Density-matrix bounds for the ketenyl radical (HCCO) as C1–C2–O bends, (7e, 6o)

The model geometry is linear, with these bond lengths in Å: C1–C2 1.27; C2–O 1.18; C1–H 1.07. From there the angle C1–C2–O is set to θ = 105°, 120°, 135°, 150°, 165° and 180°, the two arms turning rigidly. At each point H is the Coulomb Hamiltonian of 7 electrons in the 6 natural orbitals of a ²A″ CASSCF/def2-SVP solution, with 7 inner orbitals (7 a′) kept full. This finite model is defined by its integrals in double precision, and its lower bounds say nothing about the continuum.

Orbitals at 165° (Cs labels; main atomic weights):
1 (a′): in-plane π(C2–O); O 2p 55%, C2 2p 33%
2 (a′): mixed; C1 2p 57%, O 2p 30%
3 (a″): π(C2–O); O 2p 55%, C2 2p 38%
4 (a″): mixed π; C1 2p 64%, O 2p 26%
5 (a′): in-plane π*(C1–C2, C2–O); C2 2p 48%, C1 2p 32%
6 (a″): π*(C1–C2, C2–O); C2 2p 52%, C1 2p 27%

E(θ) is H's lowest doublet eigenvalue, in millihartree (mEh) from −150.941 hartree. The correlation energy will mean its depth below Φ, the high-spin determinant of these orbitals with most weight in that state. How do the lower bounds hold up along this path, and what do they prove about its shape?

Energy bounds are rounded outwards (lower ones down, upper ones up). The gaps and percentages that follow come from the printed numbers.

⟨H⟩ is linear in the one- and two-electron density matrices (the moments), so its minimum under conditions that every state obeys is a lower bound, here certified in interval arithmetic. The minimizing moments are called the optimum. With annihilators a, occupations n = a†a and their total N, ⟨B†B⟩ ≥ 0 for any linear combination B of monomials aa (D), a†a† (Q) or a†a (G). For aaa (T1) or a†aa (T2), the three-electron terms cancel in ⟨B†B + BB†⟩ ≥ 0. With S_z = S = 1/2, the sum rules are ⟨X(N↑ − 4)⟩ = ⟨X(N↓ − 3)⟩ = ⟨XS₊⟩ = 0 for X = 1 or a†a.

Full CI gives the trial state Ψ (²A″), which is numerically exact, so the gaps below are the lower bounds' own slack.
θ | natural occupations | weight of Φ | correlation energy | E ≤
105° | 1.98 1.91 1.59 1.01 0.42 0.08 | 0.69 | 129 | 61.87
120° | 1.98 1.92 1.82 1.01 0.20 0.07 | 0.84 | 115 | −2.915
135° | 1.97 1.93 1.90 1.01 0.12 0.07 | 0.89 | 105 | −47.591
150° | 1.97 1.94 1.93 1.01 0.09 0.06 | 0.91 | 96.4 | −75.576
165° | 1.98 1.95 1.94 1.01 0.07 0.06 | 0.92 | 90.6 | −90.448
180° | 1.98 1.95 1.94 1.01 0.07 0.05 | 0.93 | 88.4 | −94.895

Lower bounds, with each gap as a share of the correlation energy:
θ | DQ | DQG | DQG+T1 | DQG+T1+T2
105° | −225 (222%) | 39.4 (17%) | 51.49 (8.0%) | 59.64 (1.7%)
120° | −285 (245%) | −15.07 (11%) | −8.37 (4.7%) | −3.727 (0.71%)
135° | −330 (269%) | −59.63 (11%) | −53.00 (5.2%) | −48.216 (0.60%)
150° | −355 (290%) | −87.21 (12%) | −80.83 (5.5%) | −76.062 (0.50%)
165° | −370 (309%) | −102.25 (13%) | −95.88 (6.0%) | −90.865 (0.46%)
180° | −378 (320%) | −108.55 (15%) | −101.48 (7.4%) | −95.359 (0.52%)
mean seconds | 0.2 | 0.4 | 0.7 | 4.2

Next is the DQG optimum, uncertified. An eigenvalue is the least value of a condition's mean square over B with coefficients of norm 1 (– if above −10⁻⁵). At 105°, 150°, 165° and 180° another doublet is so close that the optimum may resemble a mixture of states.
θ | DQG gap | largest difference from Ψ's occupations | T1 eigenvalue | T2 eigenvalue | gap closed by T1
105° | 22.47 | 0.57 | −0.027 | −0.032 | 54%
120° | 12.155 | 0.12 | −0.021 | −0.025 | 55%
135° | 12.039 | 0.10 | −0.017 | −0.023 | 55%
150° | 11.634 | 0.11 | −0.014 | −0.022 | 55%
165° | 11.802 | 0.19 | −0.014 | −0.020 | 54%
180° | 13.655 | 0.39 | −0.015 | −0.018 | 52%

At 105°, where the DQG gap is largest in mEh, Ψ has the leading weights |222100⟩ 0.690, |220120⟩ 0.135, |221110⟩ 0.097 (digits are occupations of that point's natural orbitals, in order). The DQG optimum violates T1, for example on orbitals 1 [in-plane π(C2–O)], 3 [mixed] and 5 [in-plane π*(C1–C2)]. For B = a₅↓a₃↓a₁↓ (braces are anticommutators), {B†, B} = n₁↓n₃↓n₅↓ + (1−n₁↓)(1−n₃↓)(1−n₅↓) = 1 − n₁↓ − n₃↓ − n₅↓ + n₁↓n₃↓ + n₁↓n₅↓ + n₃↓n₅↓ has the mean 0.002 in Ψ, but −0.023 in that optimum. Alone, this inequality gives E ≥ 40.4, closing 4.5% of the gap.

That optimum also violates T2, for example on orbitals 1 [in-plane π(C2–O)], 3 [mixed] and 5 [in-plane π*(C1–C2)]. Take B₁ = a†₅↑a₃↓a₁↓ and B₂ = a†₃↑a₃↓a₁↓.
rounded mean of | Ψ | DQG
{B₁†, B₁} = n₁↓n₃↓(1−n₅↑) + (1−n₁↓)(1−n₃↓)n₅↑ = n₅↑ + n₁↓n₃↓ − n₁↓n₅↑ − n₃↓n₅↑ | 0.728 | 0.239
{B₂†, B₂} = n₁↓(1−n₃↑)n₃↓ + (1−n₁↓)n₃↑(1−n₃↓) | 0.027 | −0.001
{B₁†, B₂} = −[n₁↓n₃↓ − (1−n₁↓)(1−n₃↓)]a†₃↑a₅↑ = (1 − n₁↓ − n₃↓)a†₃↑a₅↑ | 0.119 | 0.042
The last column's −0.001 for B₂ is already impossible, and the cross term makes it worse. For B = B₁ − 4B₂, ⟨B†B + BB†⟩ = 0.239 − 16×0.001 − 8×0.042 = −0.113, against 0.208 in Ψ. Alone, this 2×2 block gains next to nothing.

At 165°, Ψ has the leading weights |222100⟩ 0.923, |202120⟩ 0.013, |221101⟩ 0.012. The DQG optimum violates T1, for example on orbitals 1 [in-plane π(C2–O)], 2 [mixed] and 5 [in-plane π*(C1–C2, C2–O)]. For B = a₅↓a₂↓a₁↓, {B†, B} = n₁↓n₂↓n₅↓ + (1−n₁↓)(1−n₂↓)(1−n₅↓) = 1 − n₁↓ − n₂↓ − n₅↓ + n₁↓n₂↓ + n₁↓n₅↓ + n₂↓n₅↓ has the rounded mean 0.000 in Ψ, but −0.013 in that optimum. Alone, this inequality gives E ≥ −101.18, closing 9.1% of the gap.

That optimum also violates T2, for example on orbitals 2 [mixed], 5 [in-plane π*(C1–C2, C2–O)] and 6 [π*(C1–C2, C2–O)]. For B = a†₆↑a₅↓a₂↓, {B†, B} = n₂↓n₅↓(1−n₆↑) + (1−n₂↓)(1−n₅↓)n₆↑ = n₆↑ + n₂↓n₅↓ − n₂↓n₆↑ − n₅↓n₆↑ has the mean 0.008 in Ψ, but −0.008 in that optimum. Alone, this inequality gives E ≥ −102.11, closing 1.2% of the gap.

At 180°, Ψ has the leading weights |222100⟩ 0.927, |221101⟩ 0.011, |202120⟩ 0.011. The DQG optimum violates T1, for example on orbitals 1 [π(C1–C2, C2–O)], 2 [mixed π] and 5 [π*(C1–C2, C2–O)]. For B = a₅↓a₂↓a₁↓, {B†, B} = n₁↓n₂↓n₅↓ + (1−n₁↓)(1−n₂↓)(1−n₅↓) = 1 − n₁↓ − n₂↓ − n₅↓ + n₁↓n₂↓ + n₁↓n₅↓ + n₂↓n₅↓ has the rounded mean 0.000 in Ψ, but −0.015 in that optimum. Alone, this inequality, the better of two tried, gives E ≥ −107.25, closing 9.5% of the gap.

One point's lower bound and another's upper bound enclose E(105°) − E(180°), which the trial energies put at 156.765.
conditions | at least | at most | width over that
DQG | 39.4 − (−94.895) = 134.295 | 61.87 − (−108.55) = 170.42 | 23%
DQG+T1 | 51.49 − (−94.895) = 146.385 | 61.87 − (−101.48) = 163.35 | 11%
DQG+T1+T2 | 59.64 − (−94.895) = 154.535 | 61.87 − (−95.359) = 157.229 | 1.7%
DQG+T1+T2 proves that 180° is the lowest of these points in this orbital space, whereas DQG+T1 cannot rule out 165°.